Cutting planes from counting electrons and coupling spins: 9 electrons in 8 orbitals of NiB at 3.20 Å

NiB, with its nuclei 3.20 Å apart along z. We keep 9 electrons in 8 localized ROHF/def2-TZVP orbitals of the quartet, and freeze the other 24. Filled in the mean field: 1 = s(B), 2 = dxz(Ni), 3 = dz²(Ni). Half filled: 4 = s(Ni), 5 = dxy(Ni), 6 = py(B). Empty: 7 = pz(B), 8 = px(B).

H = Σ h_pq E_pq + ½ Σ (pq|rs)(E_pq E_rs − δ_qr E_ps), where E_pq = a_p†a_q + b_p†b_q, and a and b annihilate up and down electrons. Our bounds are for this finite model, defined by these rounded integrals, with h_pq = h_qp, (pq|rs) = (qp|rs) = (rs|pq) and all others zero. Repulsion integrals under 2 were replaced by their mean field. All energies are in millihartree.
h11 = −2347, h22 = −4870, h33 = −4835, h44 = −2459, h55 = −4837, h66 = −2053, h77 = −2179, h88 = −2085, h13 = 14, h14 = −87, h17 = 175, h28 = 60, h34 = −16, h37 = −138, h47 = −79
(11|11) = 454, (11|22) = 168, (11|33) = 170, (11|44) = 181, (11|55) = 165, (11|66) = 431, (11|77) = 433, (11|88) = 449, (22|22) = 947, (22|33) = 894, (22|44) = 343, (22|55) = 891, (22|66) = 162, (22|77) = 191, (22|88) = 162, (33|33) = 940, (33|44) = 343, (33|55) = 876, (33|66) = 163, (33|77) = 193, (33|88) = 163, (44|44) = 262, (44|55) = 345, (44|66) = 174, (44|77) = 193, (44|88) = 175, (55|55) = 980, (55|66) = 160, (55|77) = 188, (55|88) = 160, (66|66) = 441, (66|77) = 397, (66|88) = 412, (77|77) = 445, (77|88) = 414, (88|88) = 480
(14|14) = 12, (16|16) = 90, (17|17) = 88, (18|18) = 94, (23|23) = 25, (24|24) = 7, (25|25) = 36, (34|34) = 7, (35|35) = 42, (37|37) = 4, (45|45) = 6, (46|46) = 3, (47|47) = 29, (48|48) = 3, (67|67) = 22, (68|68) = 23, (78|78) = 23
(11|13) = 2, (11|14) = −26, (11|17) = −11, (11|28) = 4, (11|34) = 7, (11|37) = −11, (11|47) = −70, (22|13) = −7, (22|14) = 25, (22|17) = −26, (22|28) = −18, (22|37) = 40, (22|47) = 52, (33|13) = −7, (33|14) = 25, (33|17) = −27, (33|28) = −16, (33|37) = 43, (33|47) = 51, (44|14) = 14, (44|17) = −20, (44|28) = −3, (44|37) = 6, (44|47) = 22, (55|13) = −7, (55|14) = 24, (55|17) = −25, (55|28) = −16, (55|34) = −3, (55|37) = 38, (55|47) = 53, (66|13) = 2, (66|14) = −25, (66|17) = −10, (66|28) = 3, (66|34) = 6, (66|37) = −10, (66|47) = −63, (77|13) = 2, (77|14) = −21, (77|17) = −12, (77|28) = 3, (77|34) = 7, (77|37) = −10, (77|47) = −69, (88|13) = 2, (88|14) = −27, (88|17) = −10, (88|28) = 4, (88|34) = 6, (88|37) = −10, (88|47) = −66
(12|18) = 2, (13|17) = −4, (14|17) = −24, (14|47) = 10, (16|46) = −9, (16|67) = −3, (17|34) = −2, (17|47) = −8, (18|24) = 2, (18|48) = −9, (18|78) = −3, (23|27) = 2, (24|27) = 2, (28|47) = −2, (34|37) = 2, (34|47) = −3, (35|45) = −2, (35|57) = 2, (37|47) = 6, (45|57) = 2, (46|67) = −6, (48|78) = −6

How far can a lower bound on the energy E of the lowest quartet be raised by linear inequalities that can be derived by hand, with no new matrix conditions? The variational 2-RDM (two-electron reduced density matrix) lower bound, or bootstrap, is a semidefinite program. Its unknowns are the one- and two-body moments (expectation values), and it minimizes ⟨H⟩ under conditions that the true state meets. The moments that it finds, the minimizer, need not be those of any state. They can be taken real, and averaged over spin rotations and the changes of orbitals' signs that leave H unchanged. For an open shell, averaging over rotations makes the program smaller but the bound weaker. We start with the sum rules ⟨N⟩ = 9, ⟨E_pq N⟩ = 9⟨E_pq⟩ and ⟨S²⟩ = 15/4, and with ⟨O†O⟩ ≥ 0 for every O that removes two electrons (the P condition), adds two (Q) or moves one (G). At each step we try several further conditions, and keep the cheapest that gains at least half as much as the best.

For orbital 1, say, n1 = E11, m1 = 2 − n1, q1 = n1 − 1, S1 is its spin, and z1 and s1 project on zero and single occupation. A configuration lists the number of electrons in each orbital. The upper bound comes from a truncated configuration-interaction (CI) trial state, here CI in the configurations 22211100, 02211102 and 02211120, at −18676.389. Its main configurations, with their weights rounded down, are 22211100 95.3%, 02211102 2.6%, 02211120 1.9%. We build several such states with the help of full CI, which is affordable here, and pick one with a small error. Full CI also guides the search, by showing how much is left to gain. Numbers are computed in floating point unless they are called proved. Proved bounds are rounded outwards. Unproved energies and gains can be off by 1 in their last digit, as we round them so that they add up. Working uses the printed numbers, an expectation value given without working uses the unrounded moments, and a 0 may be a small number rounded.

Step 1. P, Q and G give −18712.871, which leaves a gap of 36.482. We show a few of the moments, rounded, in units of 10⁻³. We mostly pick ones that differ a lot from the trial state's, or that a test below depends on.
moment | meaning | trial state | minimizer
m3 | holes in dz²(Ni) | 0 | 489
s6 | py(B) singly occupied | 1000 | 490
z1 | s(B) empty | 46 | 115
m2q5 | holes in dxz(Ni) times excess electrons in dxy(Ni) | 0 | 5
m3q5 | holes in dz²(Ni) times excess electrons in dxy(Ni) | 0 | 346
S1·S6 | spin correlation of s(B) and py(B) | 0 | 47
E74 | an electron from s(Ni) to pz(B) | 0 | −257
Against the trial state, the minimizer changes the terms of H that move no electrons by +51.27. Among the others, it saves most on moving an electron from s(Ni) to pz(B) (−43.82), then a pair from s(B) to py(B) (−25.29).

To find the numbered tests, we scan thousands of simple inequalities at the minimizer, and pick a few that it breaks, favouring short ones with a large estimated gain.

(1) X = m2 + m3 − q5, or 5 less the electrons in dxz(Ni), dz²(Ni) and dxy(Ni), takes integer values, so X² ≥ X.
⟨X⟩ = ⟨m2 + m3 − q5⟩ = 6 + 489 − 265 = 230
⟨X²⟩ = ⟨1 + m2 + m3 + 2 z2 + 2 z3 − s5 + 2 m2m3 − 2 m2q5 − 2 m3q5⟩ = 1000 + 6 + 489 + 2(0) + 2(1) − 735 + 2(0) − 2(5) − 2(346) = 60
⟨½X(X − 1)⟩ = ½(60) − ½(230) = −85, which is impossible. The trial state gives 0.

(2) The spin of py(B) can couple to s(B) only while that holds one electron, and S1·S6 is −¾ in a singlet and ¼ in a triplet. So S1·S6 ≤ ¼ s1.
⟨¼ s1 − S1·S6⟩ = ¼(23) − 47 ≈ −41, which is impossible. The trial state gives 0.

(3) While py(B) holds one electron, the other orbitals have spin 1 or 2, to make 3/2 in all. Then S6·S = ½(S² + S6² − (S − S6)²) is 5/4 or −¾. So S6·S ≤ (5/4) s6.
⟨S6·S⟩ = ⟨¾ s6 + S1·S6 + S2·S6 + S3·S6 + S4·S6 + S5·S6 + S6·S7 + S6·S8⟩ = ¾(490) + 47 + 1 + 22 + 130 + 134 + 51 + 39 = 791.5
⟨(5/4) s6 − S6·S⟩ = (5/4)(490) − 791.5 = −179, which is impossible. The trial state gives 0.

A condition's cost is its number of Lagrange multipliers: one for an equation or inequality, and r(r + 1)/2 for each spin block with r rows, which makes 6304 for P, Q and G. Its gain is the rise in the bound when we add it and solve again.
condition | cost | gain
(1) alone | 1 | 11.495
(2) alone | 1 | 1.449
(3) alone | 1 | 1.838
(1), (2) and (3) | 3 | 13.205
(3) for every choice of orbitals | 8 | 6.118
(1) for every choice of orbitals | 56 | 11.495
(2) for every choice of orbitals | 56 | 10.161
We keep (1) alone, and the gap falls to 24.987.

Step 2.
moment | meaning | trial state | minimizer
s6 | py(B) singly occupied | 1000 | 471
z1 | s(B) empty | 46 | 110
m1q4 | holes in s(B) times excess electrons in s(Ni) | 0 | −77
S1·S5 | spin correlation of s(B) and dxy(Ni) | 0 | 51
E74 | an electron from s(Ni) to pz(B) | 0 | −214

(4) The spin of dxy(Ni) can couple to s(B) only while that holds one electron. So S1·S5 ≤ ¼ s1.
⟨¼ s1 − S1·S5⟩ = ¼(17) − 51 ≈ −47, which is impossible. The trial state gives 0.

(5) An orbital that is empty or doubly occupied acts as a spin ½ (Anderson's pseudospin), which adding a pair flips. W = ¼[(n1 − 1)(n4 − 1) + (E14² + E41²)] is a product of the pseudospins of s(B) and s(Ni). It is ¼ or −¾ if neither is singly occupied, and otherwise 0. So W ≤ ¼(1 − s4).
⟨¼(1 − s4) − W⟩ = ⟨¼ − ¼ q4 − ¼ s4 + ¼ m1q4 − ½ E41²⟩ = 250 − ¼(71) − ¼(909) + ¼(−77) − ½(26) = −27.25, which is impossible. The trial state gives 0.

(6) W = S1·S3 − 3 S1·S6 vanishes unless s(B) has an unpaired electron. If only orbital 3 has one too, W ≥ −¾, and if only 6 has, W ≥ −¾. If both have, W is −½ in the quartet and ½ ± ½√13 in the doublets. So, rounding down, W ≥ −(11/8) s1.
⟨(11/8) s1 + S1·S3 − 3 S1·S6⟩ = (11/8)(17) + (−1) − 3(42) ≈ −104, which is impossible. The trial state gives 0.

A triangle inequality says that the probabilities of an occupation pattern on three spin orbitals and of its opposite have a nonnegative sum.
condition | cost | gain
(4) alone | 1 | 0.555
(5) alone | 1 | 0.756
(6) alone | 1 | 0.749
(3) for every choice of orbitals | 8 | 5.960
(4) for every choice of orbitals | 56 | 9.843
(5) for every choice of orbitals | 56 | 0.756
(2) for every choice of orbitals | 56 | 9.843
(6) for every choice of orbitals | 336 | 3.571
all triangle inequalities | 1120 | 2.192
We keep (3) for every choice of orbitals, and the gap falls to 19.027.

Step 3.
moment | meaning | trial state | minimizer
q6 | excess electrons in py(B) | 0 | −408
s6 | py(B) singly occupied | 1000 | 563
z1 | s(B) empty | 46 | 93
S1·S7 | spin correlation of s(B) and pz(B) | 0 | 28
E61² | a pair from s(B) to py(B) | 0 | −223

(7) The spin of pz(B) can couple to s(B) only while that holds one electron. So S1·S7 ≤ ¼ s1.
⟨¼ s1 − S1·S7⟩ = ¼(30) − 28 = −20.5, which is impossible. The trial state gives 0.

(8) W = S1·S5 − 3 S1·S7 vanishes unless s(B) has an unpaired electron. If only orbital 5 has one too, W ≥ −¾, and if only 7 has, W ≥ −¾. If both have, W is −½ in the quartet and ½ ± ½√13 in the doublets. So, rounding down, W ≥ −(11/8) s1.
⟨(11/8) s1 + S1·S5 − 3 S1·S7⟩ = (11/8)(30) + (−23) − 3(28) ≈ −66, which is impossible. The trial state gives 0.

(9) The spin of s(B) can't pair fully with dz²(Ni), s(Ni) and dxy(Ni) at once. They have spin j ≤ 3/2, and its product with a spin ½ is at least −(j + 1)/2. So S1·(S3 + S4 + S5) ≥ −(5/4) s1.
⟨(5/4) s1 + S1·S3 + S1·S4 + S1·S5⟩ = (5/4)(30) + (−5) + (−29) + (−23) = −19.5, which is impossible. The trial state gives 0.

condition | cost | gain
(7) alone | 1 | 0.930
(8) alone | 1 | 0.711
(9) alone | 1 | 0.213
(7) for every choice of orbitals | 56 | 5.060
(4) for every choice of orbitals | 56 | 5.060
(2) for every choice of orbitals | 56 | 5.060
(8) for every choice of orbitals | 336 | 2.536
all triangle inequalities | 1120 | 0.094
The last addition has cut the gain of all triangle inequalities from 2.192 to 0.094. We keep (7) for every choice of orbitals, and the gap falls to 13.967.

One more scan finds no promising inequality that differs much from the earlier tests, so we stop.

Erdahl's T1 condition is ⟨O†O + OO†⟩ ≥ 0 for any sum O of products of three annihilators. The three-body terms cancel. T2 is like T1, but for products of a creator followed by two annihilators. T2′ extends T2 by letting each of its two squares add its own single annihilators, on any of the same orbitals, to O.
These three additions cost 65, and close 62% of the gap. Leaving out each addition in turn would lose 10.508, 1.177 and 5.060. For comparison, P, Q and G would leave 30.502 with all of T1 at a cost of 15792, or 18.019 with all of T2′ at a cost of 164856. On top of all of T2′, our inequalities would still gain 11.413, so it doesn't imply them all.

For the member of the multiplet with Sz = S, which S₊ annihilates, instead of the average over rotations, P, Q and G alone would cost 18200 and leave an energy gap of 10.761.

For the conditions that we kept, the Lagrange multipliers write H as a constant plus terms with nonnegative expectation values (a sum-of-squares certificate, too long to print). Rounding them and the trial state, checking in exact arithmetic and rounding the result outwards proves −18690.357 ≤ E ≤ −18676.389.
Evaluating the certificate in the trial state shows where the remaining gap is, rounded so as to add up: 3.273 in P, 3.989 in Q and 6.705 in G. The other conditions have under 0.001 each. Full CI gives −18679.341, so 2.952 of the gap is the trial state's own error.